10 particles with the Gaussian core exp(−2r²) in a periodic 2D cell

10 identical classical particles lie in a periodic cell of area 10, which is a 60° rhombus. They and their images interact by v(r) = exp(−2r²). Enclose e₀, the least value of the energy per particle e.

Bounds, including those on the frustration, are rounded outwards (lower ones down, upper ones up). Gaps come from the printed bounds.

The edges are 3.398, 3.398, and the wave exp(2πik·x) with indices (n₁ n₂) has k² = q/8.66, where q = n₁² + n₂² − n₁n₂. Take Ewald's split v = s + w with w = v and s = 0, as this Gaussian is wide, and let a hat denote the Fourier transform. Then e = b + ½ Σ s(r) + ½ Σ m ŵ(k). The first sum is over a particle's partners and images, averaged over particles, and the second over k ≠ 0, with m = |Σ exp(2πik·x)|²/100. The constant is b = [ŵ(0) − w(0)]/2 = 0.2854. Both sums are nonnegative, so e₀ ≥ 0.2853.

A Bravais lattice fits if its reciprocal basis has integer indices with determinant ±10. The best found are:
basis | q | first three r (partners) | ½ Σ m ŵ | e, at most
(1 3) (4 2) | 7, 12 | 0.899 (2), 1.177 (2), 1.225 (2) | 0.03173 | 0.3172
(2 0) (3 5) | 4, 19 | 0.68 (2), 1.359 (2), 1.481 (2) | 0.161 | 0.447
(1 2) (5 0) | 3, 25 | 0.589 (2), 1.177 (2), 1.699 (2) | 0.286 | 0.572
(1 0) (5 10) | 1, 75 | 0.34 (2), 0.68 (2), 1.019 (2) | 1.06 | 1.35
The best of 304 numerical descents is lower by 0.0031. Its fractional coordinates are about (0 0), (0 0.67), (0.07 0.3), (0.33 0), (0.33 0.35), (0.33 0.67), (0.63 0.3), (0.63 0.74), (0.68 0), (0.78 0.45). A particle's nearest partners average 0.6 at 0.87, 1.2 at 0.95–0.96, 1.2 at 1.10, 0.6 at 1.12, 1.2 at 1.16 and 0.6 at 1.19, and its verified energy gives e₀ ≤ 0.3141.

Following Delsarte and Yudin, move a function g(x) = Σ g_k cos(2πk·x)/10 from the first sum to the second. Both stay nonnegative if g lies below s summed over images and g_k ≥ −ŵ(k), and the bound rises by [g₀ − g(0)]/2. Linear programs find g, and Taylor bounds on boxes prove the inequality. Gaps are relative to the 0.0287 between b and the upper bound. Unused waves have g_k = 0, so their ½ Σ m ŵ is dropped, which is listed for the best trial on the same scale. The relaxed (dual) optimum can give an unused wave an impossible m ≤ −0.002, and the first with k² < 5.5 is named.
q up to | waves | lower bound | gap | dropped | violated | seconds
1 | 6 | no gain | – | 92% | – | 0.04
4 | 18 | no gain | – | 73% | – | 0.04
9 | 36 | 0.3008 | 46% | 4.4% | m(5 3) = −0.15 | 0.08
19 | 72 | 0.3039 | 36% | under 0.1% | m(5 4) = −0.20 | 0.1
28 | 108 | 0.3040 | 35% | under 0.1% | m(6 5) = −0.029 | 0.08
43 | 162 | 0.3041 | 35% | under 0.1% | – | 0.06
So 0.3041 ≤ e₀ ≤ 0.3141.

Some waves of the best certificate, with m averaged over those related by symmetry (uncertified; 0 means zero within the solvers' tolerance):
indices | number | q | k | ŵ | ŵ + g_k | m, relaxed | m, trial
(1 1) | 6 | 1 | 0.340 | 0.888 | 0.792 | 0 | 0.00081
(2 1) | 6 | 3 | 0.589 | 0.284 | 0.224 | 0 | 6×10⁻⁶
(2 2) | 6 | 4 | 0.680 | 0.161 | 0.115 | 0 | 0.011
(3 2) | 12 | 7 | 0.899 | 0.0291 | 0.00788 | 0 | 0.031
(3 3) | 6 | 9 | 1.019 | 0.00931 | 0 | 0.61 | 0.52
(4 2) | 6 | 12 | 1.177 | 0.00168 | 0 | 0.34 | 0.15
(4 3) | 12 | 13 | 1.225 | 0.000953 | 0 | 0.019 | 0.078
(4 4) | 6 | 16 | 1.359 | 0.000172 | 0 | 0.059 | 0.11
(5 3) | 12 | 19 | 1.481 | 3.12×10⁻⁵ | 0.0015 | 0 | 0.017
Over all waves, and from unrounded values, the trial's ½ Σ (ŵ + g_k) m is 76% of the gap, with 39% from (2 2), and its pairs' s − g is the rest.

The infinite triangular crystal has e = 0.3012. This cell provably frustrates it, by between 0.0029 and 0.013 per particle.